Contact forces on a line: energy bounds for AAB, AAC and AABC with masses 4 : 1 : 2

Particles on a continuous line, at zero total momentum, have H = Σpᵢ²/2mᵢ − Σgᵢⱼ δ(xᵢ − xⱼ), with ħ = 1, masses m_A = 4, m_B = 1 and m_C = 2, and couplings g_AA = 2, g_AB = 1, g_AC = 1 and g_BC = 1. Like particles are bosons. Bound the bottom E of the spectrum of AAB, AAC and AABC, and test its stability.

Bounds given as decimals are rounded outwards (lower ones down, upper ones up), and decimal values of ε down. Percentages come from the printed numbers.

Pairs. If the kinetic energy is shared out as Σaᵢⱼpᵢⱼ², with pᵢⱼ conjugate to xᵢ − xⱼ, each attractive pair contributes at least −g²/4a. With μ the reduced mass, the naive a = 1/[2μ(N − 1)], for N particles, drops the pairs' overall motion, and Hall and Post's a = (mᵢ + mⱼ)/(2μΣm) does not. Their optimized version also mixes spectators' momenta into each pᵢⱼ (particles are numbered alphabetically). Percentages are gaps to the best upper bound, relative to its size.
For AAB, the attractive pairs AA and AB get a = (1/8, 5/16) and E ≥ −8 + 2 × (−4/5) = −48/5 (75%), or a = (2/9, 25/72) and E ≥ −9/2 + 2 × (−18/25) = −297/50 (8.3%). With p₁₂ = (p₁ − p₂)/2 and p₁₃ = (p₁ − p₃)/2 + (5/12)p₂, the shares can be a = (0.2457, 0.3062), rounded down, and E ≥ −5.703 (4.0%).
For AAC, the attractive pairs AA and AC get a = (1/8, 3/16) and E ≥ −8 + 2 × (−4/3) = −32/3 (67%), or a = (1/5, 9/40) and E ≥ −5 + 2 × (−10/9) = −65/9 (13%). With p₁₂ = (p₁ − p₂)/2 and p₁₃ = (p₁ − p₃)/2 + (3/10)p₂, the shares can be a = (0.23456, 0.19290), rounded down, and E ≥ −6.856 (7.1%).
For AABC, the attractive pairs AA, AB, AC and BC get a = (1/12, 5/24, 1/8, 1/4) and E ≥ −12 + 2 × (−6/5) + 2 × (−2) − 1 = −97/5 (112%), or a = (2/11, 25/88, 9/44, 9/44) and E ≥ −11/2 + 2 × (−22/25) + 2 × (−11/9) − 11/9 ≥ −10.927 (19%). With p₁₂ = (p₁ − p₂)/2, p₁₃ = (p₁ − p₃)/2 + (5/13)p₂ + (17/52)p₄, p₁₄ = (p₁ − p₄)/2 + (2/7)p₂ + (5/28)p₃ and p₃₄ = (p₃ − p₄)/2 − (6/31)(p₁ + p₂), the shares can be a = (0.22751, 0.23585, 0.17645, 0.26493), rounded down, and E ≥ −10.293 (12%).

Orderings. Cut space into the orderings of the particles, and split each contact's g into shares y and y′ for the two orderings that meet there. In one ordering, give the particles numbers u that step up by y from left to right. Completing the squares |∂ᵢΨ + 2mᵢuᵢΨ|², with Σmu shifted to 0, absorbs those shares and leaves the energy ε = −2[Σmu² − (Σmu)²/Σm], so E ≥ min ε. One choice is y = g/2. Another is Barta's, 2mᵢuᵢ = −∂ᵢ ln ψ for ψ = exp(−Σκᵢⱼ|xᵢ − xⱼ|) with κ = μg, and then ε is ψ's local energy. Mirror images are counted together.
For AAB, κ = 4 (AA) and 4/5 (AB).
ordering | ε for y = g/2 | 2mu from ψ | its ε
AAB | −52/9 | −24/5, 16/5, 8/5 | −136/25
ABA | −4 | −24/5, 0, 24/5 | −144/25
Halving is limited by AAB, where u = (0, 1, 3/2) and E ≥ −2[25/4 − (11/2)²/9] = −52/9 (5.3%). Barta's choice is limited by ABA, and gives E ≥ −144/25 (5.0%).
For AAC, κ = 4 (AA) and 4/3 (AC).
ordering | ε for y = g/2 | 2mu from ψ | its ε
AAC | −36/5 | −16/3, 8/3, 8/3 | −56/9
ACA | −4 | −16/3, 0, 16/3 | −64/9
Halving is limited by AAC, where u = (0, 1, 3/2) and E ≥ −2[17/2 − 7²/10] = −36/5 (12%). Barta's choice is limited by ACA, and gives E ≥ −64/9 (11%).
For AABC, κ = 4 (AA), 4/5 (AB), 4/3 (AC) and 2/3 (BC).
ordering | ε for y = g/2 | 2mu from ψ | its ε
AABC | −133/11 | −92/15, 28/15, 14/15, 10/3 | −8.352
AACB | −113/11 | −92/15, 28/15, 2, 34/15 | −653/75
ABAC | −80/11 | −92/15, −2/3, 52/15, 10/3 | −9.205
ABCA | −103/11 | −92/15, −2/3, 2/3, 92/15 | −9.738
ACAB | −64/11 | −92/15, −2/3, 68/15, 34/15 | −9.952
BAAC | −108/11 | −34/15, −68/15, 52/15, 10/3 | −9.418
Halving is limited by AABC, where u = (0, 1, 3/2, 2) and E ≥ −2[57/4 − (19/2)²/11] = −133/11 (32%). Barta's choice is limited by ACAB, and gives E ≥ −9.952 (8.7%).

Best shares. Maximizing min ε, with y + y′ ≥ g at each contact, is a convex problem, whose solution is rounded here. The last column compares its multipliers with the orderings' probabilities in the best one-term trial state shown below, each rounded so that they add up to 1. For AAB:
ordering | y | ε | probability
AAB | 1, 0.414 | −5.486 | 0.852 / 0.857
ABA | 0.586, 0.586 | −5.495 | 0.148 / 0.143
So E ≥ −5.495, and with six decimals in y, E ≥ −5.48651 (0.0073%, 0.05 s).
For AAC:
ordering | y | ε | probability
AAC | 1, 0.367 | −6.406 | 0.785 / 0.797
ACA | 0.633, 0.633 | −6.412 | 0.215 / 0.203
So E ≥ −6.412, and with six decimals in y, E ≥ −6.4067 (0.052%, 0.01 s).
For AABC:
ordering | y | ε | probability
AABC | 1, 0.305, 0.391 | −9.160 | 0.149 / 0.156
AACB | 1, 0.331, 0.609 | −9.160 | 0.233 / 0.241
ABAC | 0.484, 0.695, 0.445 | −9.163 | 0.103 / 0.103
ABCA | 0.43, 0.5, 0.555 | −9.157 | 0.060 / 0.057
ACAB | 0.605, 0.669, 0.57 | −9.173 | 0.163 / 0.159
BAAC | 0.516, 1, 0.395 | −9.160 | 0.292 / 0.284
So E ≥ −9.173, and with six decimals in y, E ≥ −9.1619 (0.063%, 0.03 s).

Upper bounds. The state exp(−Σ c × gap between neighbours) is continuous if each rate c depends only on the two groups that the gap separates, and an ordering then has weight Π1/c, as does its mirror image.
For AAB, ψ has c = 24/5 (A|AB) and 8/5 (B|AA), and the weighted mean of its ε gives E ≤ −192/35. A sum of six such terms gives −5.48611 (0.2 s).
For AAC, ψ has c = 16/3 (A|AC) and 8/3 (C|AA), and the weighted mean of its ε gives E ≤ −32/5. Rates (5.3, 2.7) give −6.4018, and a sum of six such terms gives −6.4034 (0.2 s).
For AABC, ψ has c = 92/15 (A|ABC), 34/15 (B|AAC), 10/3 (C|AAB), 64/15 (AA|BC) and 34/5 (AB|AC), and the weighted mean of its unrounded ε gives E ≤ −9.146. Rates (6.1, 2.2, 3.4, 4.4, 6.7) give −9.1521, and a sum of six such terms gives −9.1561 (2.0 s).

Result. The same method bounds the fragments, whose energies are the break-up thresholds. For AAB, −5.48651 ≤ E ≤ −5.48611. The thresholds obey E(AA) ≥ −4 and E(AB) ≥ −2/5, so AAB is stable by at least 1.4. For AAC, −6.4067 ≤ E ≤ −6.4034. The thresholds obey E(AA) ≥ −4 and E(AC) ≥ −2/3, so AAC is stable by at least 2.4. For AABC, −9.1619 ≤ E ≤ −9.1561. The thresholds obey E(AAC) ≥ −6.4067, E(AAB) ≥ −5.4866, E(BC) + E(AA) ≥ −4.3334 and E(ABC) ≥ −1.8518, and the rest are no lower than the last, so AABC is stable by at least 2.7.